Casimir bounds for Fe₆ as a ring of 5 with one edge capped

All 6 sites are Fe³⁺ (s = 5/2). H = Σ J Sᵢ·Sⱼ over 7 bonds (model values, cm⁻¹):
J = 60 on 1–6, 2–6
J = 20 on 1–2, 1–5, 2–3, 3–4, 4–5
Bound E₀, the lowest of its 46,656 energies, by splitting H into solvable pieces.

Bounds are rounded outwards (lower ones down, upper ones up). Gaps, the slack and its shares come from the printed numbers.

If H is a sum of pieces, E₀ is at least the sum of their lowest eigenvalues. S(A) sums the spins on the sites A, so S(A)² = Σ s(s+1) + 2Σ Sᵢ·Sⱼ. Two such spins of sizes a and b, coupled to c (written a ⊗ b → c), have S(A)·S(B) = [c(c+1) − a(a+1) − b(b+1)]/2. Images are under (1 2)(3 5).

Minimizing each bond, E₀ ≥ −5×20×(5/2)×(5/2 + 1) − 2×60×(5/2)×(5/2 + 1) = −1925. That would need S₁·S(2,5,6) = −3×8.75 = −26.25, below its minimum −21.25.

A star is a site with some of its neighbours. A linear program shares the couplings among stars:
  10 S₁·S(2,5,6) ≥ −10×(5/2)×(15/2 + 1) = −212.5; likewise S₂·S(1,3,6)
  10 S₃·S(2,4) ≥ −10×(5/2)×(5 + 1) = −150; likewise S₅·S(1,4)
  10 S₄·S(3,5) ≥ −10×(5/2)×(5 + 1) = −150
  50 S₆·S(1,2) ≥ −50×(5/2)×(5 + 1) = −750
Pairs in several pieces get their full J: 2×10 = 20 on 1–2, 1–5, 3–4; 50 + 10 = 60 on 1–6 (and pairs equivalent by symmetry). So E₀ ≥ −2×212.5 − 2×150 − 150 − 750 = −1625. No weights do better: ⟨Sᵢ·Sⱼ⟩ = −6.25 on 1–2; −7.5 on 1–5, 1–6, 2–3, 2–6, 3–4, 4–5 obeys all such inequalities at this energy. But it makes S(1,2,6)² = 26.25 + 2×(−6.25 − 2×7.5) = −16.25, below its minimum 0.75.

Adding triangles:
  10 S(1,2,6)² ≥ 10×(1/2)×(3/2) = 7.5
  20 S₃·S(2,4) ≥ −20×(5/2)×(5 + 1) = −300; likewise S₅·S(1,4)
  40 S₆·S(1,2) ≥ −40×(5/2)×(5 + 1) = −600
Pairs in several pieces get their full J: 40 + 20 = 60 on 1–6 (and pairs equivalent by symmetry). Subtract the squares' s(s+1) terms, 30×8.75 = 262.5. So E₀ ≥ 7.5 − 2×300 − 600 − 262.5 = −1455.

S(A)², S(B)² and S(A)·S(B) commute, so mixed pieces are solvable too, bonded or not:
  20 S₃·S(2,4) ≥ −20×(5/2)×(5 + 1) = −300; likewise S₅·S(1,4)
  60 S₆·S(1,2) + 10 S(1,2)² is least at 5/2 ⊗ 5 → 5/2: 60×(−15) + 10×30 = −600
Subtract the squares' s(s+1) terms, 20×8.75 = 175. So E₀ ≥ −2×300 − 600 − 175 = −1375.

Any state's mean energy bounds E₀ from above. A collinear state with 3, 5, 6 down frustrates 1–2 and gives −2×375 − 4×125 + 125 = −1125. In a coupled state Sᵢ acts as gᵢS(A) (projection theorem), with g = 1 at first. Joining A to B adds the energy K times the product S(A)·S(B), where K = Σ J gᵢgⱼ over the bonds between them:
  Align S(1,2) to 5: g = 1/2, inner bonds 20×6.25 = 125.
  Align S(3,5) to 5: g = 1/2.
  S(1,2) with S₆, 5 ⊗ 5/2 → 5/2: product (8.75 − 30 − 8.75)/2 = −15, K = 2×60×(1/2) = 60, energy −900; g scales by (30 − 15)/8.75 = 12/7 and −5/7.
  S(3,5) with S₄, 5 ⊗ 5/2 → 5/2: product (8.75 − 30 − 8.75)/2 = −15, K = 2×20×(1/2) = 20, energy −300; g scales by (30 − 15)/8.75 = 12/7 and −5/7.
  S(1,2,6) with S(3,4,5), 5/2 ⊗ 5/2 → 0: product (0 − 8.75 − 8.75)/2 = −8.75, K = 2×20×(6/7)×(6/7) = 1440/49, energy −1800/7.
So E₀ ≤ 125 − 900 − 300 − 1800/7 = −9325/7, with S = 0.

method | certified E₀ | relative gap to −1349.7
7 bonds | ≥ −1925.0 | 43%
+ 12 stars | ≥ −1625.0 | 20%
+ 1 triangle | ≥ −1455.0 | 7.8%
3 pieces as above | ≥ −1375.0 | 1.9%
SDP, ⟨O†O⟩ ≥ 0 for O linear in the spins (9 moments, <0.1 s) | ≥ −1575.1 | 17%
SDP, O quadratic (75 moments, <0.1 s) | ≥ −1352.4 | 0.20%
collinear | ≤ −1125.0 | 17%
coupled | ≤ −1332.1 | 1.3%
diagonalization (blocks ≤ 609, 0.4 s) | −1349.8 to −1349.7 | 0

Uncertified ⟨Sᵢ·Sⱼ⟩, averaged over images, in the ground state (coupled state in brackets): 5.91 (6.25) on 1–2, −7.16 (−6.43) on 1–5, −7.39 (−7.50) on 1–6, −7.39 (−7.50) on 3–4. The last split's slack, −1349.7 + 1375 = 25.3, divides among its pieces by how far their means in that state (from unrounded correlations) exceed their minima:
piece | mean | minimum | share with images
20 S₃·S(2,4) | −290.83 | −300 | 72%
60 S₆·S(1,2) + 10 S(1,2)² | −593.1 | −600 | 27%
Rounding makes the shares total 99%.

Diagonalization finds S = 0 for the ground state. It puts other total spins, led by 1, above −1332.5, so at least 17.2 cm⁻¹ higher.